Weighted clusters for the spin-1/2 Heisenberg model on a 1/4-depleted square lattice, J = (−1, 1, 0.5, 0.5)

Spins 1/2 sit on an infinite square lattice with 1/4 of its sites removed. Its 2D cell has six sites (A, B1, B2, C, D1, D2), and C(1,0) is C shifted by (1,0) cells. Each cell's eight bonds form four symmetry classes:
class 1, J₁ = −1: A–C, A–C(1,0) (making chains)
class 2, J₂ = 1: B1–B2, B1–B2(−1,0) (making chains)
class 3, J₃ = 0.5: B1–D1, B2–D2(0,−1) (making dimers)
class 4, J₄ = 0.5: A–D1, A–D2 (making three-site paths)
H = Σ J Sᵢ·Sⱼ counts each bond once, with ħ = 1. Bound the ground-state energy per site, e.

Bounds are rounded outwards (lower ones down, upper ones up). Unless stated otherwise, gaps and percentages come from the printed numbers.

Let c₁, c₂, c₃, c₄ be the means of ⟨S·S⟩ over each class. Then e = −(1/3)c₁ + (1/3)c₂ + (1/6)c₃ + (1/6)c₄. Adding angular momenta shows −c₁ ≥ −1/4 on a bond, 2c₄ ≥ −1 on a two-arm star (A, D1, D2) and 2c₂ + c₃ ≥ −5/4 on a three-arm star (B1, B2, D1, B2(−1,0)). Multiplying by 1/3, 1/12 and 1/6 and summing gives e ≥ −0.3750.

Any state bounds e from above. These repeat a unit along the given cell vectors, perhaps with commuting or disjoint gates on top, so that interval arithmetic can evaluate them on the infinite lattice.
optimized unit | repeated by | e ≤
twelve unentangled spins | (1,2) (1,0) | −0.25 + 10⁻⁶
twelve spins with 16 commuting gates exp(−iθSᶻSᶻ), one a bond, in local axes | (1,2) (1,0) | −0.3157
one 16-site and one 8-site cluster | (2,0) (1,2) | −0.3092
one 16-site and one 8-site cluster joined by two 4-site and four 3-site gates | (2,0) (1,2) | −0.3257

For Anderson's cluster bound, spread one cell's total couplings, −2 for c₁, 2 for c₂, 1 for c₃ and 1 for c₄, over the matching terms in a cluster, to make an operator W. Averaged over its symmetry copies, ⟨W⟩ = 6e in the ground state, so e ≥ λ/6 for its lowest eigenvalue λ. The weights can be tuned, and other terms added with weights that cancel over equivalent places, since neither changes that average. These are four of 32 clusters tried with tuned weights, each the best trade-off of bound and simplicity in its size range, except IV, picked as a weaker contrast:
I, D1 with its two neighbours and six further sites: D1, A, B1, D2, B2(0,1), B2, B2(−1,0), C, C(1,0)
II, D1 with its two neighbours and eight further sites: D1, A, B1, D2, B2(0,1), B2, B2(−1,0), C, C(1,0), B1(1,0), B1(−1,0)
III, B1 with its three neighbours and nine further sites: B1, D1, A, D2, B2, B2(−1,0), D2(0,−1), D2(−1,−1), B1(1,0), B1(−1,0), B2(0,1), C, C(1,0)
IV, A with its four neighbours and eight further sites: A, C, C(1,0), D1, D2, A(1,0), A(−1,0), B1, B2(0,1), B2, B1(0,1), B2(−1,0), B1(1,1)

The table has certified lower bounds on e, with the number of free weights in brackets. The gap is from a row's best bound to the best trial state's energy, relative to that energy's magnitude, 0.3257.
cluster | sites | bonds by class | equal weights | tuned weights | added pair terms | added four-site terms | gap | seconds
I | 9 | 2+2+2+2 | −0.3743 | −0.3569 (2) | −0.3564 (6) | −0.3563 (34) | 9.4% | 0.2
II | 11 | 2+4+2+2 | −0.3794 | −0.3494 (3) | −0.3438 (9) | −0.3436 (38) | 5.5% | 0.7
III | 13 | 2+4+4+2 | −0.3527 | −0.3425 (4) | −0.3381 (13) | not run | 3.8% | 1
IV | 13 | 4+4+2+2 | −0.3549 | −0.3534 (1) | −0.3525 (2) | not run | 8.2% | 0.6
On III, tuned weights close 38% of the gap from −0.3527 and added pair terms 16%. The 11 sites of II beat the 13 of IV by 0.0089.

Number the sites of III from 1 to 13. Each row's terms share its weight evenly.
for | terms | equal weight | mean in a ground state of that W | tuned weight
c₁ | 3–12, 3–13 | −2 | 0.237 | −2
c₂ | 1–5, 1–6 | 1 | −0.346 | 1.45
c₂ | 5–9, 6–10 | 1 | −0.556 | 0.55
c₃ | 1–2 | 0.25 | −0.293 | 0.53
c₃ | 4–11 | 0.25 | −0.511 | 0.09
c₃ | 5–7, 6–8 | 0.5 | −0.273 | 0.38
c₄ | 2–3 | 0.5 | −0.439 | 0.57
c₄ | 3–4 | 0.5 | −0.364 | 0.43
Equal weights let c₂ be −0.556 on 5–9 but −0.346 on the equivalent 1–5. Tuning gives these two terms the weights 0.28 and 0.73, and both means become −0.423 in a mixture of the tuned W's lowest states. For total Sᶻ = 1/2, 3/2, 5/2, 7/2, 9/2, W's lowest levels are −2.0545, −2.0545, −2.0545, −1.8047, −1.4117, and no other sector goes below the least of them. With these rounded weights, interval Cholesky factorization proves W ≥ −2.0545, so e ≥ −0.3425.

That optimum still tells apart operators that the lattice makes equivalent. Added terms equalize the sets (a), (b) and (c) in turn, each the best of up to four tried, using five of the nine further free weights.
set | added terms | mean just before its turn | weight
(a) | S·S on 1–7, 1–8 | 0.177 | −0.08
(a) | S·S on 2–5, 2–6 | 0.180 | −0.18
(a) | S·S on 7–9, 8–10 | 0.243 | 0.26
(b) | S·S on 1–12, 1–13 | 0.165 | −0.14
(b) | S·S on 9–13, 10–12 | 0.191 | 0.1
(b) | S·S on 11–12, 11–13 | 0.238 | 0.04
(c) | S·S on 2–12, 2–13 | −0.326 | 0.16
(c) | S·S on 4–12, 4–13 | −0.349 | −0.16
The eight earlier weights are now −2, 1.39, 0.61, 0.48, 0.06, 0.46, 0.61, 0.39. With this rounding, W ≥ −2.0298, so e ≥ −0.3383, a gain of 0.0042. With unrounded weights, the three steps bring 68%, 25% and 8% of the gain (101% in all, owing to rounding). The table's −0.3381 comes from a separate certificate, with all 13 free weights tuned to seven decimals.

The best lower bound is the table's entry for III with added pair terms, whose certificate isn't printed. So −0.3381 ≤ e ≤ −0.3257, which is 0.0757 to 0.0881 below the unentangled state's −0.25. Quantum Monte Carlo on 864 sites at temperature 1/40 gives an uncertified −0.3292 ± 0.0001, 72% of the way from the lower bound to the upper.
uncertified mean | optimum of cluster III | best trial state | difference × coefficient in e
c₁ | 0.2392 | 0.2301 | 0.0030
c₂ | −0.4151 | −0.3893 | 0.0086
c₃ | −0.2945 | −0.3149 | −0.0034
c₄ | −0.4253 | −0.4011 | 0.0040
The last column adds up to 0.0122, which differs from cluster III's gap of 0.0124 owing to rounding.

Retuning cluster III, without added terms, at other values of J₄ gives these bounds, beside its uncertified means:
J₄ | e ≥ | c₁ | c₂ | c₃ | c₄
−0.1 | −0.2896 | 0.25 | −0.40 | −0.40 | 0.21
0.1 | −0.2906 | 0.25 | −0.40 | −0.38 | −0.32
0.3 | −0.3151 | 0.24 | −0.41 | −0.34 | −0.39
0.7 | −0.3715 | 0.23 | −0.43 | −0.28 | −0.44
0.9 | −0.4015 | 0.23 | −0.43 | −0.27 | −0.46
1.3 | −0.4634 | 0.22 | −0.44 | −0.24 | −0.47
Used as a trial state at another J₄, the original ground state has energy e + ((1/3)c₄)(J₄ − 0.5), which can't be below that row's bound. Since e ≤ −0.3257, J₄ = 1.3 gives c₄ ≥ (−0.4634 + 0.3257)/(4/15) ≥ −0.517 and J₄ = 0.1 gives c₄ ≤ (−0.2906 + 0.3257)/(−2/15) ≤ −0.263.